Staging in an intercalation compound, with V₂, V₃, V₄, V₅, V₆, W and μ

Each gallery of an infinite layered host is empty or full, n = 0 or 1, and full galleries must be at least 2 apart. The energy is the sum over i of w = V₂nᵢ₋₂nᵢ + V₃nᵢ₋₃nᵢ + V₄nᵢ₋₄nᵢ + V₅nᵢ₋₅nᵢ + V₆nᵢ₋₆nᵢ + Wnᵢ₋₄nᵢ₋₂nᵢ − μnᵢ. Bound the least energy per gallery, E₀, over all sequences, for (V₂, V₃, V₄, V₅, V₆, W, μ) = (2, 2, 1, 1, −2, 1, 1), (1, 2, 2, 2, 1, 2, 5) and (−1, 2, 2, 1, −1, 1, 1).

A sequence is a walk v → v′ on 21 states, the last six symbols, and w(x) is the cost of appending x, with × if that is forbidden. For any function u, u(v′) − u(v) telescopes, so E₀ ≥ min [w + u(v′) − u(v)] over all steps. Any cycle's mean cost is an upper bound, and the best u reaches the minimum mean cycle.

For (2, 2, 1, 1, −2, 1, 1), no step is cheaper than appending 1 to 100000, so E₀ ≥ −2 − 1 = −3.

v | w(0) | w(1)
000000 | 0 | −1
000001 | 0 | ×
000010 | 0 | 1
000100 | 0 | 1
000101 | 0 | ×
001000 | 0 | 0
001001 | 0 | ×
001010 | 0 | 3
010000 | 0 | 0
010001 | 0 | ×
010010 | 0 | 2
010100 | 0 | 2
010101 | 0 | ×
100000 | 0 | −3
100001 | 0 | ×
100010 | 0 | −1
100100 | 0 | −1
100101 | 0 | ×
101000 | 0 | −2
101001 | 0 | ×
101010 | 0 | 1

Write the state as abdegm. A linear program finds the best polynomial u of each degree.
Karp's algorithm finds the cycle (000001), which gives E₀ ≤ −1/2. Gaps are relative to the full range of the energy per gallery, from the minimum to the maximum mean cycle, 3/2.
Degree 1, 6 coefficients: u = −2a − b gives E₀ ≥ −1, a gap of 33%.
Degree 2, 16 coefficients: u = (m + 2ad + 2ae + 2ag + be + bg + bm − 4a − 3b − 2d − e − em)/2 gives E₀ ≥ −1/2. Then no excess Δ = w + u(v′) − u(v) + 1/2 is negative:

v | u | Δ(0) | Δ(1)
000000 | 0 | 1/2 | 0
000001 | 1/2 | 0 | ×
000010 | 0 | 0 | 1
000100 | −1/2 | 0 | 3/2
000101 | −1/2 | 0 | ×
001000 | −1 | 0 | 1
001001 | −1/2 | 0 | ×
001010 | −1 | 0 | 7/2
010000 | −3/2 | 0 | 1/2
010001 | −1/2 | 0 | ×
010010 | −1 | 0 | 2
010100 | −3/2 | 0 | 5/2
010101 | −1 | 1/2 | ×
100000 | −2 | 5/2 | 0
100001 | −3/2 | 2 | ×
100010 | −1 | 1 | 0
100100 | −3/2 | 1 | 1/2
100101 | −3/2 | 1 | ×
101000 | −2 | 1 | 0
101001 | −3/2 | 1 | ×
101010 | −1 | 0 | 3/2

Δ vanishes along 000001 → 000010 → 000100 → 001000 → 010000 → 100000 → 000001, which repeats (000001), which is stage 6, so E₀ = (V₆ − μ)/6 = −1/2. The only other such cycle, (000101), shares no state with it, so there is no residual entropy. Now vary μ alone. As E₀ is concave, certificates at the crossings and limits (not shown) prove the whole table.

a ground state | E₀ | range
(0) | 0 | μ ≤ −2
(000001) | (−2 − μ)/6 | −2 ≤ μ ≤ 1
(000101) | (−1 − 2μ)/6 | 1 ≤ μ ≤ 7
(01) | (2 − μ)/2 | μ ≥ 7

For (1, 2, 2, 2, 1, 2, 5), no step is cheaper than appending 1 to 000000, so E₀ ≥ −5.

v | w(0) | w(1)
000000 | 0 | −5
000001 | 0 | ×
000010 | 0 | −4
000100 | 0 | −3
000101 | 0 | ×
001000 | 0 | −3
001001 | 0 | ×
001010 | 0 | 0
010000 | 0 | −3
010001 | 0 | ×
010010 | 0 | −2
010100 | 0 | −1
010101 | 0 | ×
100000 | 0 | −4
100001 | 0 | ×
100010 | 0 | −3
100100 | 0 | −2
100101 | 0 | ×
101000 | 0 | −2
101001 | 0 | ×
101010 | 0 | 1

Karp's algorithm finds the cycle (0000101), which gives E₀ ≤ −1. Gaps are relative to the full range, 3/2.
Degree 1, 6 coefficients: u = (2d + 4e + 7g + 10m)/3 gives E₀ ≥ −5/3, a gap of 44%.
Degree 2, 16 coefficients: u = a + 2b + 2d + 2e + 3g + 4m − ag − am − 2bg − 2bm − 2dm gives E₀ ≥ −1. Then no excess Δ = w + u(v′) − u(v) + 1 is negative:

v | u | Δ(0) | Δ(1)
000000 | 0 | 1 | 0
000001 | 4 | 0 | ×
000010 | 3 | 0 | 0
000100 | 2 | 1 | 0
000101 | 6 | 0 | ×
001000 | 2 | 1 | 0
001001 | 4 | 0 | ×
001010 | 5 | 0 | 2
010000 | 2 | 0 | 0
010001 | 4 | 0 | ×
010010 | 3 | 1 | 2
010100 | 4 | 0 | 0
010101 | 6 | 0 | ×
100000 | 1 | 0 | 0
100001 | 4 | 0 | ×
100010 | 3 | 0 | 1
100100 | 3 | 0 | 0
100101 | 6 | 0 | ×
101000 | 3 | 0 | 0
101001 | 4 | 0 | ×
101010 | 5 | 0 | 3

Δ vanishes along 000101 → 001010 → 010100 → 101000 → 010000 → 100001 → 000010 → 000101, which repeats (0000101), with spacings 5 and 2, so E₀ = (V₂ + V₅ − 2μ)/7 = −1. Other cycles, such as (00000101) and (000000101), have no excess either. In all, 12 steps on 10 states lie on such cycles. The largest eigenvalue of their adjacency matrix is the root 1.1481 of x⁷ − x⁵ + x³ − x − 1, whose logarithm, 0.138, is the residual entropy per gallery. Now vary μ alone.

a ground state | E₀ | range
(0) | 0 | μ ≤ 0
(0000001) | −μ/7 | 0 ≤ μ ≤ 7/5
(000000101) | (1 − 2μ)/9 | 7/5 ≤ μ ≤ 5
(0000101) | (3 − 2μ)/7 | 5 ≤ μ ≤ 17/2
(00101) | (7 − 2μ)/5 | 17/2 ≤ μ ≤ 11
(0010101) | (12 − 3μ)/7 | 11 ≤ μ ≤ 18
(01) | (6 − μ)/2 | μ ≥ 18

For (−1, 2, 2, 1, −1, 1, 1), no step is cheaper than appending 1 to 100010, so E₀ ≥ −1 − 1 − 1 = −3.

v | w(0) | w(1)
000000 | 0 | −1
000001 | 0 | ×
000010 | 0 | −2
000100 | 0 | 1
000101 | 0 | ×
001000 | 0 | 1
001001 | 0 | ×
001010 | 0 | 1
010000 | 0 | 0
010001 | 0 | ×
010010 | 0 | −1
010100 | 0 | 2
010101 | 0 | ×
100000 | 0 | −2
100001 | 0 | ×
100010 | 0 | −3
100100 | 0 | 0
100101 | 0 | ×
101000 | 0 | 0
101001 | 0 | ×
101010 | 0 | 0

Karp's algorithm finds the cycle (000101), which gives E₀ ≤ −1/2. Gaps are relative to the full range, 11/14.
Degree 1, 6 coefficients: u = e − a − b gives E₀ ≥ −1, a gap of 64%.
Degree 2, 16 coefficients: u = (b + 2d + 2e + 2g + 3m + ae − 2ag − am + bg − 3bm)/2 gives E₀ ≥ −1/2. Then no excess Δ = w + u(v′) − u(v) + 1/2 is negative:

v | u | Δ(0) | Δ(1)
000000 | 0 | 1/2 | 1
000001 | 3/2 | 0 | ×
000010 | 1 | 1/2 | 0
000100 | 1 | 1/2 | 3
000101 | 5/2 | 0 | ×
001000 | 1 | 0 | 1
001001 | 5/2 | 0 | ×
001010 | 2 | 0 | 1
010000 | 1/2 | 0 | 1
010001 | 1/2 | 0 | ×
010010 | 2 | 0 | 0
010100 | 3/2 | 0 | 3
010101 | 3/2 | 0 | ×
100000 | 0 | 1/2 | 0
100001 | 1 | 1/2 | ×
100010 | 0 | 3/2 | 0
100100 | 3/2 | 0 | 3/2
100101 | 5/2 | 0 | ×
101000 | 1 | 0 | 0
101001 | 2 | 1/2 | ×
101010 | 1 | 1 | 1

Δ vanishes along 000101 → 001010 → 010100 → 101000 → 010001 → 100010 → 000101, which repeats (000101), with spacings 4 and 2, so E₀ = (V₂ + V₄ + 2V₆ − 2μ)/6 = −1/2. Other cycles, such as (00000101), have no excess either. In all, 11 steps on 10 states lie on such cycles. The largest eigenvalue of their adjacency matrix is the root 1.1049 of x⁸ − x² − 1, whose logarithm, 0.100, is the residual entropy per gallery. Now vary μ alone.

a ground state | E₀ | range
(0) | 0 | μ ≤ −1
(00000101) | (−1 − μ)/4 | −1 ≤ μ ≤ 1
(000101) | (−1 − 2μ)/6 | 1 ≤ μ ≤ 4
(01) | (1 − μ)/2 | μ ≥ 4